A donor with three different masses

The masses along x, y and z are 1, 1.25 and 4. In effective atomic units H = ½p_x² + 0.4p_y² + 0.125p_z² − 1/r. Enclose E, the second level with even parity under x → −x, odd parity under y → −y and odd parity under z → −z, in the 3D continuum.

Bounds are rounded outwards (lower ones down, upper ones up), and each ε up to which W ≥ 0 is proved is rounded down. Gaps and percentages come from the printed numbers.

Lowering every inverse mass to 0.25 leaves a Coulomb level with n = 4, so E ≥ −1/(2·0.25·4²) ≥ −0.12500.

To prove E ≥ ε, show that H − ε has at most one negative eigenvalue. For a share t of the kinetic energy, write H − ε = [t(p² + λ²)/2 − 1/r] + W. The bracket is diagonal in the Sturmians, which are Coulomb functions with the common exponent λ and ⟨1/r⟩ = 1. Its entries are tλn − 1, with n = radial nodes + ℓ + 1, so only the first few are negative. W is a sum of squares ‖Xψ‖². Projecting each Xψ on a few Sturmians can only lower it, and leaves a finite matrix (Bazley–Fox).

Take t = 0.25, λ = 0.76 and ε = −0.07221, so that W = 0.375p_x² + 0.275p_y² + 0.00001. Drop the last term, which is positive. Let c₁ to c₈ be ψ's coefficients on (nℓ, abs(m)) = (3d, 1), (4d, 1), (5d, 1), (5g, 3), (5g, 1), (6d, 1), (6g, 3), (6g, 1). The bracket is nonnegative on all others, and on these it gives
  −0.43c₁² − 0.24c₂² − 0.05c₃² − 0.05c₄² − 0.05c₅² + 0.14c₆² + 0.14c₇² + 0.14c₈².
Projected on n ≤ 5, the term in p_x² adds
  0.1188(c₁ + (2√6/15)c₂ − (√21/21)c₃ − √2 c₄ + (√14/7)c₅ − (√14/35)c₆ − (√5/5)c₇ + (√35/35)c₈)²
  + 0.1140(c₂ − (√21/14)c₆ − (√30/4)c₇ + (√210/28)c₈)².
The term in p_y² adds
  0.2647(c₁ + (17√6/114)c₂ − 0.1149c₃ + (25√2/76)c₄ + 0.5275c₅ − (2√14/133)c₆ + (5√5/76)c₇ + 0.1668c₈)²
  + 0.2805(c₂ + (9√14/119)c₃ − (√3/102)c₄ − (√21/238)c₅ − (4√21/119)c₆ + (5√30/68)c₇ + 0.4567c₈)²
  + 0.1897(c₃ − (√42/108)c₄ − (√6/36)c₅ + (√6/4)c₆ − (√105/54)c₇ − (√15/18)c₈)²
  + 0.1161(c₄ + (√10/10)c₇)²
  + 0.1161(c₅ + (√10/10)c₈)²
  + 0.1045(c₆)²
  + 0.1045(c₇)²
  + 0.1045(c₈)².
The sum has the diagonal −0.0465, 0.202, 0.171, 0.362, 0.175, 0.337, 0.552, 0.365. Eliminating c₈ down to c₁ gives the pivots 0.365, 0.550, 0.324, 0.161, 0.328, 0.127, 0.0045, −1.35. With only one negative pivot, E ≥ −0.07221.

Now every square is projected on n ≤ N + 1 and ℓ ≤ max ℓ + 1. The upper bound is Rayleigh–Ritz's on n ≤ N, with its own λ, and both are checked in interval arithmetic.
N | max ℓ | functions | λ | t | lower | upper | gap/binding | seconds, given λ
4 | 3 | 2 | 0.75 | 0.24 | −0.073 | −0.0524 | 0.34 | 0.08
5 | 4 | 5 | 0.75 | 0.23 | −0.0674 | −0.0548 | 0.21 | 0.08
7 | 6 | 14 | 0.75 | 0.21 | −0.0617 | −0.0595 | 0.036 | 0.09
9 | 8 | 30 | 0.75 | 0.21 | −0.06079 | −0.06049 | 0.0049 | 0.09
12 | 11 | 70 | 0.75 | 0.21 | −0.060653 | −0.0606346 | 3.0e-4 | 0.1
16 | 12 | 154 | 1 | 0.12 | −0.06064239 | −0.06064115 | 2.0e-5 | 0.2
22 | 14 | 336 | 1 | 0.12 | −0.060641908 | −0.060641833 | 1.2e-6 | 0.5
30 | 17 | 672 | 1.2 | 0.084 | −0.0606418727 | −0.0606418668 | 9.7e-8 | 2
The binding energy obeys 0.0606418668 ≤ −E ≤ 0.0606418727, and relative gaps use its lower end. The earlier lower bounds fall short of the best upper one by 106% (heaviest mass) and 19% (the worked projection).

At N = 16 and ε = −0.06064239, W = 0.44p_x² + 0.34p_y² + 0.065p_z² + 0.00064239. Without the term in p_x², the bound is −0.082; without p_y², the bound is −0.133; without p_z², the bound is −0.080.

Keeping only the lowest angular momenta, at N = 16 and the same λ, with t searched afresh:
max ℓ | its weight in ψ at N = 30 (uncertified) | lower | upper
2 | 0.8735 | −0.076 | −0.0527
4 | 0.1075 | −0.0641 | −0.0589
6 | 0.0166 | −0.06101 | −0.06036
8 | 0.0021 | −0.060676 | −0.060606
10 | 2.1e-4 | −0.0606451 | −0.0606377

At N = 16 and λ = 1, a small t leaves more Sturmians with tλn < 1, and a large t makes W ≥ 0 fail sooner:
t | 1/(tλ) | W ≥ 0 is proved up to ε = | lower
0.01 | 100 | −0.00500 | none found
0.03 | 33.3 | −0.01500 | none found
0.07 | 14.3 | −0.03500 | −0.06064282
0.12 | 8.33 | −0.06000 | −0.06064239
0.18 | 5.56 | −0.09000 | −0.0901

The best Ritz function's moments (uncertified) are ⟨1/r⟩ ≈ 0.121, ⟨x²⟩ ≈ 22.2, ⟨y²⟩ ≈ 59.9, ⟨z²⟩ ≈ 46.3, ⟨p_x²⟩ ≈ 0.0197, ⟨p_y²⟩ ≈ 0.0687 and ⟨p_z²⟩ ≈ 0.186.

Other levels, bounded the same way:
sector | level | lower | upper | level − E ≥ | ≤
even in x, even in y, even in z | 1 | −0.812996 | −0.812908 | −0.752355 | −0.752266
even in x, even in y, odd in z | 1 | −0.279484 | −0.279479 | −0.218843 | −0.218837
even in x, odd in y, even in z | 1 | −0.180998 | −0.180996 | −0.120357 | −0.120354
even in x, odd in y, odd in z | 1 | −0.103149 | −0.103148 | −0.042508 | −0.042506

Varying the mass along z:
mass along z | binding at least | at most
1.2 | 0.037163 | 0.037164
2.8 | 0.052736 | 0.052737
4 | 0.060641 | 0.060642
5.6 | 0.068828 | 0.068830